The occupation of 20a′ in AsH₂Cl from energy bounds alone

AsH₂Cl has the mirror plane yz, with z pointing from As to Cl and the AsH₂ bisector tilted by ω from −z towards +y. It has As–H = 1.54 Å, As–Cl = 2.22 Å, ∠HAsH = 91° and ω = 82°. Ĥ is the Coulomb Hamiltonian of 12 electrons (40 more are frozen) in 9 orbitals: 16a′² 6a″² 17a′² 18a′² 7a″² 19a′² of Hartree–Fock (RHF) in cc-pVDZ, and the 3 virtual combinations closest to the STO-3G space. Its rounded integrals define a finite-basis problem, not the continuum one. Energies are in mEh, with totals counted from E(RHF) = −2694.849 Eh. The Fock levels are 16a′ −823 (63% on As), 6a″ −536 (44% on H), 17a′ −522 (56% on Cl), 18a′ −473 (80% on Cl), 7a″ −441 (82% on Cl), 19a′ −388 (57% on As), 20a′ 168 (69% on As), 8a″ 290 (56% on As) and 21a′ 394. Percentages are uncertified weights of orbitals on sets of like atoms and, below, of vectors in excitations i → a of the RHF determinant (only the largest are listed).

ψ is the lowest of 1292 ¹A′ states (in Cs), and A is the occupation of 20a′, the number of electrons in that orbital. Operators are projected on these states. Enclose ⟨A⟩ in ψ from the concavity of the lowest energy of Ĥ + λA, using a sharp floor under the second level and these trial states, found anew at each λ in fixed orbitals: configuration interaction truncated by excitation rank. Bounds are rounded outwards. Widths are taken from the printed bounds; other table entries, intermediate steps and diagnostics use unrounded values.

As exceptions, the worked example's bounds on ⟨A⟩, its δ, each λ* and ratios quoted in the text come from the printed numbers. The Ritz bound U is rounded up, and Temple's L down.

The RHF value is 0. A's spectrum lies between A₋ = 0 and A₊ = 2. With ψ as a trial state, the lowest ¹A′ level of Ĥ + λA obeys E₀(λ) ≤ E₀(0) + λ⟨A⟩. So ⟨A⟩ is enclosed by a Ritz bound U ≥ E₀(0) and Temple's L = E − σ²/(β − E) ≤ E₀(±λ), where E and σ are a trial state's mean energy and spread. β is the second level (at λ = 0, 82% 19a′ → 20a′) rounded down, and is proved by an untimed Cholesky factorization after lifting the lowest state. λ is in mEh.

CISDT (394 functions) has U = −46.7. At λ = 1000, L = −37.20 − 41.243²/(435 + 37.20) ≈ −41, so ⟨A⟩ ≥ (−40.8 + 46.7)/1000 ≈ 0.00. At λ = −100, L = −50.34 − 56.480²/(117 + 50.34) ≈ −69.5, so ⟨A⟩ ≤ (−46.7 + 69.5)/100 ≈ 0.23.
λ | E | σ | β | L | ⟨A⟩
−500 | −494.1 | 164 | −431 | −920.1 | ≤ 1.75
−200 | −57.2 | 66.8 | 10 | −123.6 | ≤ 0.39
−100 | −50.3 | 56.5 | 117 | −69.5 | ≤ 0.23
−50 | −48.3 | 53.7 | 169 | −61.6 | ≤ 0.30
−20 | −47.3 | 52.5 | 200 | −58.5 | ≤ 0.59
0 | −46.7 | 51.7 | 220 | −56.8 | –
200 | −42.7 | 46.9 | 422 | −47.5 | ≥ −0.01
500 | −39.7 | 43.7 | 430 | −43.8 | ≥ 0.00
1000 | −37.2 | 41.2 | 435 | −40.8 | ≥ 0.00
2000 | −35.1 | 39.3 | 439 | −38.4 | ≥ 0.00

Summed over excited states, the uncertified curvature −E₀″(0) is χ = 2×0.0579²/441 (49% 17a′ → 20a′) + 2×0.0647²/612 (20% 16a′ → 20a′) + 2×0.0563²/889 (10% 18a′ 19a′ → 8a″²) + 2×0.0862²/936 (16% 18a′² → 20a′²) + … ≈ 0.000138. If the uncertainty δ = U − L(0) = 10.1 and χ stayed constant, ±λ would give a width of 2δ/λ + χλ, which is least, 0.11, at λ* = √(20.2/0.000138) ≈ 380. At the two best λ, though, E − L is 3.6 and 19. Of the actual 0.23, rounding aside, about 80% comes from the errors of L, 14% from curvature and the rest from the error of U. Upper bounds E cannot replace L: doing so at λ = ±20 would claim [0.0271, 0.0296], and miss the true 0.0310.

For each trial space, trying round λ in a range set by λ*, the excitation gap and A's spread, and with the width in units of 0.0310, the distance from RHF's 0 to the uncertified true 0.0310:
trial | dimension | ms each | δ | λ* | best λ tried | lower | upper | width
RHF | 1 | <0.1 | 240 | 1900 | 2000, −100 | A₋ | A₊ | 65
CISD | 102 | 0.7 | 12 | 420 | 1000, −100 | 0.00 | 0.27 | 8.7
CISDT | 394 | 8 | 10 | 380 | 1000, −100 | 0.00 | 0.23 | 7.4
CISDTQ | 879 | 71 | 0.18 | 51 | ±50 | 0.025 | 0.041 | 0.52
CISDTQ5 | 1197 | 180 | 0.10 | 38 | ±50 | 0.026 | 0.038 | 0.39

From CISDT to CISDTQ5, δ shrinks 100-fold and the width 19-fold. The largest changes of occupation from RHF are 6a″ −0.024, 19a′ −0.021, 20a′ +0.031, 8a″ +0.034 and 21a′ +0.028 (uncertified).

Varying As–Cl, with new orbitals but λ kept near its best value above, CISDTQ5 gives:
As–Cl | RHF value | β − U | δ | λ | lower | upper
1.90 Å | 0 | 367 | 0.039 | ±50 | 0.0177 | 0.0225
2.22 Å | 0 | 268 | 0.10 | ±50 | 0.026 | 0.038
2.60 Å | 0 | 172 | 0.28 | 50, −20 | 0.050 | 0.086
3.00 Å | 0 | 103 | 0.75 | 50, −20 | 0.086 | 0.183
3.60 Å | 0 | 50 | 2.6 | 50, −20 | 0.16 | 0.55

So ⟨A⟩ rises at each step up to 2.60 Å.